# A lower bound on the energy of every unrestricted Hartree–Fock determinant with a given spin projection: 4 electrons in 4 orbitals of thiirene with its C1–S bond stretched to 2.60 Å

Thiirene (C₂H₂S, SMILES C1=CS1, with its heavy atoms numbered from the left), with its C1–S bond stretched from 1.84 to 2.60 Å. It lies in the xy plane. Bond lengths in Å: C1–C2 1.29. We keep 4 electrons in 4 localized RHF/def2-SVP orbitals, and freeze the other 26. Filled in the mean field: 1 = πz(C1–C2), 2 = p(S). Empty: 3 = p(C1), 4 = πz*(C1–C2).

H = Σ h_pq E_pq + ½ Σ (pq|rs) (E_pq E_rs − δ_qr E_ps), where E_pq = a†_p↑ a_q↑ + a†_p↓ a_q↓. It is defined by these rounded integrals, in units of 5 millihartree, with h_pq = h_qp and (pq|rs) = (qp|rs) = (rs|pq). Any others are zero.
h11 = −283, h22 = −245, h33 = −243, h44 = −221, h14 = 3, h23 = −11
(11|11) = 96, (11|22) = 47, (11|33) = 89, (11|44) = 90, (22|22) = 85, (22|33) = 51, (22|44) = 53, (33|33) = 108, (33|44) = 81, (44|44) = 98
(13|13) = 3, (14|14) = 25, (23|23) = 8, (24|24) = 1, (34|34) = 3
(11|14) = 7, (11|23) = 11, (22|14) = −5, (22|23) = −11, (33|14) = 16, (33|23) = 14, (44|14) = −8, (44|23) = 8
(12|13) = 1, (12|34) = 1, (13|34) = 2, (14|23) = 5, (24|34) = 1

Proved bounds are rounded outwards, and the gaps between them come from the printed numbers. Means, estimates and other approximate numbers below are rounded one at a time, so a list of them can miss its exact total in the last digit, and one that shows as zero may just be small.

Let E be the lowest energy of any single determinant with two up and two down electrons, whose orbitals are real combinations of these and may differ between the spins. A self-consistent field calculation finds only a stationary point. The aim is to prove how far below it the global minimum can be.

## The energy as a quadratic polynomial

A determinant is described by a density matrix γ for each spin, which is symmetric, has γ² = γ, and has the number of electrons as its trace. The mean-field determinant |2200⟩ has the energy −687. If δ↑ and δ↓ are the changes in γ from it, and δ is their sum, the energy changes by exactly
Σ_σ tr F_σ δ_σ + ½ Σ (pq|rs) δ_pq δ_rs − ½ Σ_σ Σ (pr|qs) δ_σpq δ_σrs.
Its Fock matrix F_σpq = h_pq + Σ (pq|rs)(γ↑ + γ↓)_rs − Σ (pr|qs) γ_σrs is
for both spins: F11 = −93, F22 = −66, F33 = 26, F44 = 39, F23 = −1
The exchange term makes this polynomial non-convex. But we may add Σ_σ tr Λ_σ (γ_σ² − γ_σ) for any symmetric matrices Λ, as that is zero for every determinant. It adds tr Λ δ² to the quadratic part. If that makes it positive definite, completing the square gives a lower bound. We settle for the first such bound that comes within 2 millihartree of our upper bound, if one does.

## The natural multipliers

To cancel the linear terms among the filled orbitals and among the empty ones, take Λ = γ (μ − F) γ + (1 − γ)(F − μ)(1 − γ), where μ is free because the trace of δ_σ is zero. That leaves only the elements of F between filled and empty orbitals, which vanish at a stationary point. Choose μ to make the quadratic part as positive as possible:
for both spins, μ = −25: Λ11 = 68, Λ22 = 41, Λ33 = 51, Λ44 = 64

Two kinds of change are most likely to make the quadratic part negative, because they move the two spins oppositely and so cost no Coulomb energy. Let Δ = F_aa − F_ii, averaged over the spins that move. Rotating a filled orbital i towards an empty one a, with δ↑_ia = −δ↓_ia = x, gives 2x² (Δ − (ii|aa) − (ia|ia)). Moving occupation, with δ↑_aa = −δ↑_ii = −δ↓_aa = δ↓_ii = x, gives 2x² (Δ − ½ (ii|ii) − ½ (aa|aa) + (ia|ia)).

| i → a | Δ | bracket for rotating | bracket for moving occupation |
| --- | --- | --- | --- |
| 1 → 3 | 119 | 27 | 20 |
| 1 → 4 | 132 | 17 | 60 |
| 2 → 3 | 92 | 33 | 3.5 |
| 2 → 4 | 105 | 51 | 14.5 |

Here the quadratic part isn't positive. Its lowest eigenvalue, for tr δ↑² + tr δ↓² = 1, is about −5.5. For example, with the nonzero elements
δ↑22 = −1, δ↑33 = 1, δ↑23 = 1, δ↓22 = 1, δ↓33 = −1, δ↓23 = −1
it is −27. Either there is a lower determinant, or these multipliers are too weak to show that there isn't.

Going downhill numerically from 40 random starts finds nothing that is even a millihartree lower.

## Using the limits on the occupations

So far nothing says directly that each occupation lies between 0 and 1. The term (pp|pp) δ↑_pp δ↓_pp can then be negative even for a filled or an empty orbital, by taking one spin's occupation outside that range. But γ↑_pp γ↓_pp and (1 − γ↑_pp)(1 − γ↓_pp) are nonnegative, so we may subtract multiples of them, which cancels part of that term. Tuning for the most positive quadratic part, with a penalty on large multiples, and then rounding, subtract
72(1 − γ↑22)(1 − γ↓22) + 12 γ↑33 γ↓33

Use the same rule for Λ. Choose μ to make the quadratic part as positive as possible, and round:
for both spins, μ = −37: Λ11 = 56, Λ22 = 29, Λ33 = 63, Λ44 = 76

An exact Cholesky factorization shows that the quadratic part is positive definite on traceless δ↑ and δ↓. Its lowest eigenvalue, for tr δ↑² + tr δ↓² = 1, is about 5.4. Completing the square on the linear terms that remain puts the polynomial's minimum at most 0.06 below −687, so E ≥ −687.06.

## What correlation adds

Let E′ be the lowest energy of any state of 4 electrons.

H is small enough to diagonalize numerically, so we use the ground state and its energy to choose a short trial state, allowing up to six configurations and 20 determinants in all. For an upper bound, mix these configurations, where |2↑↓0⟩ means a†_1↑ a†_1↓ a†_2↑ a†_3↓ acting on the vacuum, and so on:
φ1 = |2200⟩
φ2 = |0202⟩
φ3 = |↑↑↓↓⟩ − |↑↓↑↓⟩ − |↓↑↓↑⟩ + |↓↓↑↑⟩
φ4 = |2020⟩
φ5 = |2↑↓0⟩ − |2↓↑0⟩
The determinant |2200⟩ has the energy −2·283 − 2·245 + 96 + 85 + 4·47 = −687. By the Slater–Condon rules, the lower triangle of ⟨φi|H + 687|φj⟩ is
φ1: 0
φ2: 25, 148
φ3: 20, 18, 542
φ4: 8, 0, 18, 189
φ5: −2, 0, 80, 48, 114
Take ψ′ = 20 φ1 − 3 φ2 − φ3 − φ4 + φ5. Then ⟨ψ′|H + 687|ψ′⟩ = −2135 and ⟨ψ′|ψ′⟩ = 416, so E′ ≤ −687 − 2135/416 ≤ −692.13.

So no such determinant comes within 5.07 of the true energy.

## Result

So −687.06 ≤ E ≤ −687.00 is proved for this Hamiltonian. No such determinant is more than 0.06 below the mean-field one.

# The same method for the π electrons of nitrogen difluoride

Nitrogen difluoride (F₂N, SMILES F[N]F, with its heavy atoms numbered from the left). We keep 5 electrons in 5 localized ROHF/6-31G* orbitals of the doublet, and freeze the other 20. Filled in the mean field: 1 = p(F1), 2 = p(F3). Half filled: 3 = p(N). Empty: 4 = outer π(F1–N–F3), 5 = outer p(F1) − p(F3). Outer orbitals lie beyond the valence shells. Only the repulsion integrals that round to at least 20 millihartree in size are kept, and the mean field of the others is included in h.

H = Σ h_pq E_pq + ½ Σ (pq|rs) (E_pq E_rs − δ_qr E_ps), where E_pq = a†_p↑ a_q↑ + a†_p↓ a_q↓. It is defined by these rounded integrals, in units of 5 millihartree, with h_pq = h_qp and (pq|rs) = (qp|rs) = (rs|pq). Any others are zero.
h11 = −497, h22 = −497, h33 = −413, h44 = −172, h55 = −127, h12 = −8, h13 = −2, h14 = 33, h15 = 35, h23 = −2, h24 = 33, h25 = −35, h34 = −6
(11|11) = 171, (11|22) = 52, (11|33) = 81, (11|44) = 89, (11|55) = 97, (22|22) = 171, (22|33) = 81, (22|44) = 89, (22|55) = 97, (33|33) = 138, (33|44) = 86, (33|55) = 72, (44|44) = 81, (44|55) = 82, (55|55) = 90
(13|13) = 10, (14|14) = 13, (15|15) = 17, (23|23) = 10, (24|24) = 13, (25|25) = 17, (34|34) = 11, (35|35) = 4, (45|45) = 31
(11|13) = −24, (11|14) = −28, (11|15) = −31, (11|23) = 6, (11|34) = 5, (11|35) = 13, (11|45) = 41, (22|13) = 6, (22|23) = −24, (22|24) = −28, (22|25) = 31, (22|34) = 5, (22|35) = −13, (22|45) = −41, (33|13) = 14, (33|14) = −8, (33|15) = −4, (33|23) = 14, (33|24) = −8, (33|25) = 4, (33|34) = −21, (44|14) = −8, (44|15) = −9, (44|24) = −8, (44|25) = 9, (55|13) = −7, (55|14) = −10, (55|15) = −13, (55|23) = −7, (55|24) = −10, (55|25) = 13, (55|34) = 5
(13|14) = 6, (13|15) = 8, (13|34) = −6, (13|45) = −10, (14|15) = 14, (14|35) = −4, (14|45) = −9, (15|34) = −4, (15|35) = −4, (15|45) = −8, (23|24) = 6, (23|25) = −8, (23|34) = −6, (23|45) = 10, (24|25) = −14, (24|35) = 4, (24|45) = 9, (25|34) = 4, (25|35) = −4, (25|45) = −8, (35|45) = 8

Let E be the lowest energy of any single determinant with three up and two down electrons, whose orbitals are real combinations of these and may differ between the spins.

## The energy as a quadratic polynomial

The mean-field determinant |22↑00⟩ has the energy −1547.
Its Fock matrix F_σpq = h_pq + Σ (pq|rs)(γ↑ + γ↓)_rs − Σ (pr|qs) γ_σrs is
for spin up: F11 = −151, F22 = −151, F33 = −109, F44 = 233, F55 = 295, F12 = −8, F13 = −14, F14 = 3, F23 = −14, F24 = 3, F34 = 2
for spin down: F11 = −141, F22 = −141, F33 = 29, F44 = 244, F55 = 299, F12 = −8, F14 = −3, F24 = −3, F34 = −19

## The natural multipliers

Choose μ to make the quadratic part as positive as possible:
for spin up, μ = 121: Λ11 = 272, Λ22 = 272, Λ33 = 230, Λ44 = 112, Λ55 = 174, Λ12 = 8, Λ13 = 14, Λ23 = 14
for spin down, μ = −37: Λ11 = 104, Λ22 = 104, Λ33 = 66, Λ44 = 281, Λ55 = 336, Λ12 = 8, Λ34 = −19

When only one spin can move, either kind gives x² (Δ − (ii|aa) + (ia|ia)).

| i → a | Δ | bracket for rotating | bracket for moving occupation |
| --- | --- | --- | --- |
| 1 → 3, down only | 170 | 99 | 99 |
| 1 → 4 | 384.5 | 282.5 | 271.5 |
| 1 → 5 | 443 | 329 | 329.5 |
| 2 → 3, down only | 170 | 99 | 99 |
| 2 → 4 | 384.5 | 282.5 | 271.5 |
| 2 → 5 | 443 | 329 | 329.5 |
| 3 → 4, up only | 342 | 267 | 267 |
| 3 → 5, up only | 404 | 336 | 336 |

An exact Cholesky factorization shows that the quadratic part is positive definite on traceless δ↑ and δ↓. Its lowest eigenvalue, for tr δ↑² + tr δ↓² = 1, is about 24. Completing the square on the linear terms that remain puts the polynomial's minimum at most 0.15 below −1547, so E ≥ −1547.15.

Going downhill numerically from 40 random starts gets only about 0.14 below the mean field, so we keep the mean-field determinant.

## What correlation adds

Let E′ be the lowest energy of any state of 5 electrons.

H is small enough to diagonalize numerically, so we use the ground state and its energy to choose a short trial state, allowing up to six configurations and 20 determinants in all. For an upper bound, mix these configurations, where |02↑↑↓⟩ means a†_2↑ a†_2↓ a†_3↑ a†_4↑ a†_5↓ acting on the vacuum, and so on:
φ1 = |22↑00⟩
φ2 = |20↑↑↓⟩ − |20↑↓↑⟩ − |02↑↑↓⟩ + |02↑↓↑⟩
φ3 = |20↑02⟩ + |02↑02⟩
φ4 = |20↑20⟩ + |02↑20⟩
φ5 = |2↑↑↓0⟩ − 2|2↑↓↑0⟩ + |2↓↑↑0⟩ + |↑2↑↓0⟩ − 2|↑2↓↑0⟩ + |↓2↑↑0⟩
φ6 = |2020↑⟩ − |0220↑⟩
The determinant |22↑00⟩ has the energy −2·497 − 2·497 − 413 + 171 + 171 + 4·52 + 2·81 + 2·81 − 10 − 10 = −1547. By the Slater–Condon rules, the lower triangle of ⟨φi|H + 1547|φj⟩ is
φ1: 0
φ2: −56, 3078
φ3: 34, 272, 1586
φ4: 26, 272, 62, 1382
φ5: 36, 0, 0, −36, 3894
φ6: 16, 20, −36, 0, −36, 1060
Take ψ′ = 100 φ1 + 2 φ2 − 2 φ3 − 2 φ4 − φ5 − 2 φ6. Then ⟨ψ′|H + 1547|ψ′⟩ = −32274 and ⟨ψ′|ψ′⟩ = 10052, so E′ ≤ −1547 − 32274/10052 ≤ −1550.21.

So no such determinant comes within 3.06 of the true energy.

## Result

So −1547.15 ≤ E ≤ −1547.00 is proved for this Hamiltonian. No such determinant is more than 0.15 below the mean-field one.

# The same method for one C=O bond and one lone pair of isocyanic acid with its N–C–O angle at 100°

Isocyanic acid (CHNO, SMILES N=C=O), with its N–C–O angle set to 100°. Bond lengths in Å: C–O 1.15. We keep 6 electrons in 5 localized RHF/cc-pVDZ orbitals, and freeze the other 16. Filled in the mean field: 1 = σ(C–O), 2 = π(C–O), 3 = sp(N). Empty: 4 = π*(C–O), 5 = σ*(C–O). Only the repulsion integrals that round to at least 20 millihartree in size are kept, and the mean field of the others is included in h.

H = Σ h_pq E_pq + ½ Σ (pq|rs) (E_pq E_rs − δ_qr E_ps), where E_pq = a†_p↑ a_q↑ + a†_p↓ a_q↓. It is defined by these rounded integrals, in units of 10 millihartree, with h_pq = h_qp and (pq|rs) = (qp|rs) = (rs|pq). Any others are zero.
h11 = −426, h22 = −304, h33 = −270, h44 = −257, h55 = −224, h12 = −11, h13 = −13, h14 = −9, h15 = 17, h23 = −14, h24 = 22, h25 = 4, h34 = −7, h35 = −1, h45 = 12
(11|11) = 96, (11|22) = 64, (11|33) = 36, (11|44) = 60, (11|55) = 77, (22|22) = 57, (22|33) = 33, (22|44) = 55, (22|55) = 57, (33|33) = 73, (33|44) = 35, (33|55) = 38, (44|44) = 58, (44|55) = 57, (55|55) = 70
(12|12) = 8, (14|14) = 3, (15|15) = 15, (24|24) = 17, (25|25) = 3, (34|34) = 3, (35|35) = 2, (45|45) = 5
(11|12) = 3, (11|14) = 4, (11|15) = −9, (11|23) = −2, (11|24) = −8, (11|25) = −2, (11|34) = 5, (11|35) = 3, (11|45) = −4, (22|15) = −6, (22|24) = −6, (22|25) = −2, (22|34) = 5, (22|35) = 2, (22|45) = −3, (33|12) = 4, (33|15) = 2, (33|23) = 2, (33|34) = −9, (33|35) = −7, (33|45) = 5, (44|15) = −2, (44|34) = 5, (44|45) = −2, (55|14) = 3, (55|15) = −4, (55|24) = −3, (55|34) = 4, (55|35) = 2, (55|45) = −2
(12|15) = −3, (12|24) = −5, (12|45) = 4, (14|15) = −2, (14|24) = −2, (14|25) = 2, (15|23) = 3, (15|24) = 11, (15|45) = 4, (23|24) = 4, (24|45) = 3, (34|35) = 2

Let E be the lowest energy of any single determinant with three up and three down electrons, whose orbitals are real combinations of these and may differ between the spins.

## The energy as a quadratic polynomial

The mean-field determinant |22200⟩ has the energy −1258.
Its Fock matrix F_σpq = h_pq + Σ (pq|rs)(γ↑ + γ↓)_rs − Σ (pr|qs) γ_σrs is
for both spins: F11 = −138, F22 = −61, F33 = −59, F44 = 20, F55 = 100, F13 = −13, F23 = −16, F25 = 1, F35 = 2, F45 = 8

## The natural multipliers

Choose μ to make the quadratic part as positive as possible:
for both spins, μ = −2: Λ11 = 136, Λ22 = 59, Λ33 = 57, Λ44 = 22, Λ55 = 102, Λ13 = 13, Λ23 = 16, Λ45 = 8

| i → a | Δ | bracket for rotating | bracket for moving occupation |
| --- | --- | --- | --- |
| 1 → 4 | 158 | 95 | 84 |
| 1 → 5 | 238 | 146 | 170 |
| 2 → 4 | 81 | 9 | 40.5 |
| 2 → 5 | 161 | 101 | 100.5 |
| 3 → 4 | 79 | 41 | 16.5 |
| 3 → 5 | 159 | 119 | 89.5 |

Here the quadratic part isn't positive. Its lowest eigenvalue, for tr δ↑² + tr δ↓² = 1, is about −1.7. For example, with the nonzero elements
δ↑22 = −1, δ↑33 = 2, δ↑44 = −2, δ↑55 = 1, δ↑24 = 5, δ↑25 = −1, δ↑34 = −3, δ↑45 = 1, δ↓22 = 1, δ↓33 = −2, δ↓44 = 2, δ↓55 = −1, δ↓24 = −5, δ↓25 = 1, δ↓34 = 3, δ↓45 = −1
it is −37. Either there is a lower determinant, or these multipliers are too weak to show that there isn't.

Going downhill numerically from 40 random starts finds nothing that is even a millihartree lower.

## Using the limits on the occupations

Tuning for the most positive quadratic part, with a penalty on large multiples, and then rounding, subtract
15(1 − γ↑33)(1 − γ↓33) + 20 γ↑44 γ↓44

With the same rule for Λ about this determinant, the best choice is μ = 7 for both spins.

The quadratic part's lowest eigenvalue is then about −0.90, which isn't enough.

## Tuning all the multipliers

Large enough multipliers always make the quadratic part positive, but they leave a linear term, and completing the square then costs something. Tuning all the multipliers numerically for the best bound, with a safety margin so that the quadratic part stays positive when they are rounded, gives
for both spins: Λ11 = 145.4, Λ22 = 69.2, Λ33 = 66.4, Λ44 = 12.6, Λ55 = 92.7, Λ13 = 13, Λ23 = 15.8, Λ24 = −2.8, Λ45 = 8.1
and, in place of any earlier ones, the nonnegative products to subtract are 4.5(1 − γ↑22)(1 − γ↓22) + 14.5(1 − γ↑33)(1 − γ↓33) + 6.5 γ↑44 γ↓44.

An exact Cholesky factorization shows that the quadratic part is positive definite on traceless δ↑ and δ↓. Its lowest eigenvalue, for tr δ↑² + tr δ↓² = 1, is about 0.13. Completing the square on the linear terms that remain puts the polynomial's minimum at most 0.09 below −1258, so E ≥ −1258.09.

## What correlation adds

Let E′ be the lowest energy of any state of 6 electrons.

H is small enough to diagonalize numerically, so we use the ground state and its energy to choose a short trial state, allowing up to six configurations and 20 determinants in all. For an upper bound, mix these configurations, where |2↑↓20⟩ means a†_1↑ a†_1↓ a†_2↑ a†_3↓ a†_4↑ a†_4↓ acting on the vacuum, and so on:
φ1 = |22200⟩
φ2 = |20220⟩
φ3 = |↑↑2↓↓⟩ − 2|↑↓2↑↓⟩ + |↑↓2↓↑⟩ + |↓↑2↑↓⟩ − 2|↓↑2↓↑⟩ + |↓↓2↑↑⟩
φ4 = |02202⟩
φ5 = |2↑↓20⟩ − |2↓↑20⟩
φ6 = |22020⟩
The determinant |22200⟩ has the energy −2·426 − 2·304 − 2·270 + 96 + 57 + 73 + 4·64 + 4·36 + 4·33 − 2·8 = −1258. By the Slater–Condon rules, the lower triangle of ⟨φi|H + 1258|φj⟩ is
φ1: 0
φ2: 17, 91
φ3: 66, 42, 2946
φ4: 15, 0, 42, 364
φ5: 0, −32, 0, 0, 182
φ6: 3, 0, 0, 0, −36, 155
Take ψ′ = 50 φ1 − 9 φ2 − φ3 − 2 φ4 − 2 φ5 − φ6. Then ⟨ψ′|H + 1258|ψ′⟩ = −12916 and ⟨ψ′|ψ′⟩ = 2606, so E′ ≤ −1258 − 12916/2606 ≤ −1262.95.

So no such determinant comes within 4.86 of the true energy.

## Result

So −1258.09 ≤ E ≤ −1258.00 is proved for this Hamiltonian. No such determinant is more than 0.09 below the mean-field one.

# The same method for two V–H σ bonds of V(O)H₂⁺ with its V–H4 bond stretched to 2.00 Å

V(O)H₂⁺, trigonal planar at the metal, with its V–H4 bond stretched from 1.68 to 2.00 Å. Bond lengths in Å: V–H3 1.68. We keep 4 electrons in 4 delocalized RHF/def2-SVP orbitals, named by their main parts, and freeze the other 28. Filled in the mean field: 1 = σ(V–H3), 2 = σ(V–H4). Empty: 3 = σ*(V–H4) − σ*(V–H3), 4 = σ*(V–H4) + σ*(V–H3).

H = Σ h_pq E_pq + ½ Σ (pq|rs) (E_pq E_rs − δ_qr E_ps), where E_pq = a†_p↑ a_q↑ + a†_p↓ a_q↓. It is defined by these rounded integrals, in millihartree, with h_pq = h_qp and (pq|rs) = (qp|rs) = (rs|pq). Any others are zero.
h11 = −1880, h22 = −1757, h33 = −1589, h44 = −1466, h12 = 12, h13 = 93, h14 = −87, h23 = −159, h24 = −60, h34 = 45
(11|11) = 532, (11|22) = 291, (11|33) = 372, (11|44) = 412, (22|22) = 478, (22|33) = 404, (22|44) = 356, (33|33) = 449, (33|44) = 388, (44|44) = 399
(12|12) = 5, (13|13) = 52, (14|14) = 107, (23|23) = 109, (24|24) = 52, (34|34) = 52
(11|12) = −15, (11|13) = 10, (11|14) = −40, (11|23) = 86, (11|24) = 47, (11|34) = −73, (22|12) = 3, (22|13) = −56, (22|14) = 63, (22|23) = −10, (22|24) = −30, (22|34) = 51, (33|12) = −10, (33|13) = −62, (33|14) = 63, (33|23) = 64, (33|24) = 13, (33|34) = −2, (44|12) = −5, (44|13) = −21, (44|14) = 13, (44|23) = 47, (44|24) = 20, (44|34) = −24
(12|13) = 3, (12|14) = 3, (12|23) = −10, (12|24) = −2, (12|34) = 7, (13|14) = −66, (13|23) = −28, (13|24) = −6, (13|34) = −9, (14|23) = 35, (14|24) = 16, (14|34) = 22, (23|24) = 66, (23|34) = −45, (24|34) = −34

Let E be the lowest energy of any single determinant with two up and two down electrons, whose orbitals are real combinations of these and may differ between the spins.

## The energy as a quadratic polynomial

The mean-field determinant |2200⟩ has the energy −5110.
Its Fock matrix F_σpq = h_pq + Σ (pq|rs)(γ↑ + γ↓)_rs − Σ (pr|qs) γ_σrs is
for both spins: F11 = −771, F22 = −702, F33 = −198, F44 = −89, F13 = 1, F14 = 1, F24 = 1, F34 = 1

## The natural multipliers

Choose μ to make the quadratic part as positive as possible:
for both spins, μ = −479: Λ11 = 292, Λ22 = 223, Λ33 = 281, Λ44 = 390, Λ34 = 1

| i → a | Δ | bracket for rotating | bracket for moving occupation |
| --- | --- | --- | --- |
| 1 → 3 | 573 | 149 | 134.5 |
| 1 → 4 | 682 | 163 | 323.5 |
| 2 → 3 | 504 | −9 | 149.5 |
| 2 → 4 | 613 | 205 | 226.5 |

Here the quadratic part isn't positive. Its lowest eigenvalue, for tr δ↑² + tr δ↓² = 1, is about −60. For example, with the nonzero elements
δ↑23 = 1, δ↓23 = −1
it is −18. Either there is a lower determinant, or these multipliers are too weak to show that there isn't.

## A lower determinant

Going downhill numerically from 40 random starts, and keeping the lowest result, leads to these orbitals, as unnormalized combinations of orbitals 1 to 4:
for spin up: (1, 0, −0.11, 0.09) and (0, 1, 0.36, 0.09)
for spin down: (1, 0, 0.1, −0.1) and (0, 1, −0.3, −0.15)
Its occupations are about (1.96, 1.78, 0.21, 0.05), and its mean of S² is about 0.46. Evaluating its energy exactly gives E ≤ −5117.8, which is about 7.8 below the mean field.

Its Fock matrix, which the working uses unrounded, has these elements, apart from any that round to zero:
for spin up: F11 = −750, F22 = −659, F33 = −269, F44 = −67, F12 = 12, F13 = 63, F14 = −58, F23 = −169, F24 = −61, F34 = 8
for spin down: F11 = −763, F22 = −688, F33 = −182, F44 = −106, F12 = −18, F13 = −60, F14 = 71, F23 = 165, F24 = 89, F34 = −23

With the same rule for Λ about this determinant, the best choice is μ = −426 for spin up and μ = −454 for spin down.

The quadratic part's lowest eigenvalue is then about −24, which isn't enough.

## Using the limits on the occupations

Tuning for the most positive quadratic part, with a penalty on large multiples, and then rounding, subtract
188(1 − γ↑22)(1 − γ↓22) + 225 γ↑33 γ↓33

With the same rule for Λ about this determinant, the best choice is μ = −420 for spin up and μ = −452 for spin down.

The quadratic part's lowest eigenvalue is then about −16, which isn't enough.

## Tuning all the multipliers

Tuning all the multipliers numerically for the best bound, with a safety margin so that the quadratic part stays positive when they are rounded, gives
for spin up: Λ11 = 342, Λ22 = 307, Λ33 = 279, Λ44 = 373, Λ12 = −17, Λ13 = −32, Λ14 = −37, Λ23 = 28, Λ24 = −73, Λ34 = 12
for spin down: Λ11 = 333, Λ22 = 290, Λ33 = 274, Λ44 = 368, Λ12 = −12, Λ13 = −36, Λ14 = −17, Λ23 = 43, Λ24 = −62, Λ34 = 8
and, in place of any earlier ones, the nonnegative products to subtract are 22(1 − γ↑11)(1 − γ↓11).

An exact Cholesky factorization shows that the quadratic part is positive definite on traceless δ↑ and δ↓. Its lowest eigenvalue, for tr δ↑² + tr δ↓² = 1, is about 1.3. Completing the square on the linear terms that remain puts the polynomial's minimum at most 3.6 below −5117.8, so E ≥ −5121.4.

## What correlation adds

Let E′ be the lowest energy of any state of 4 electrons.

H is small enough to diagonalize numerically, so we use the ground state and its energy to choose a short trial state, allowing up to six configurations and 20 determinants in all. For an upper bound, mix these configurations, where |20↑↓⟩ means a†_1↑ a†_1↓ a†_3↑ a†_4↓ acting on the vacuum, and so on:
φ1 = |2200⟩
φ2 = |2020⟩
φ3 = |20↑↓⟩ − |20↓↑⟩
φ4 = |0202⟩
φ5 = |02↑↓⟩ − |02↓↑⟩
φ6 = |0220⟩
The determinant |2200⟩ has the energy −2·1880 − 2·1757 + 532 + 478 + 4·291 − 2·5 = −5110. By the Slater–Condon rules, the lower triangle of ⟨φi|H + 5110|φj⟩ is
φ1: 0
φ2: 109, 537
φ3: 132, −74, 1352
φ4: 107, 0, 0, 861
φ5: −132, 0, 10, 114, 1636
φ6: 52, 5, 0, 52, 158, 743
Take ψ′ = 10 φ1 − 2 φ2 − φ3 − φ4 + φ5 − φ6. Then ⟨ψ′|H + 5110|ψ′⟩ = −6816 and ⟨ψ′|ψ′⟩ = 110, so E′ ≤ −5110 − 6816/110 ≤ −5171.9.

So no such determinant comes within 50.5 of the true energy.

## Result

So −5121.4 ≤ E ≤ −5117.8 is proved for this Hamiltonian. No such determinant is more than 3.6 below the one that was found.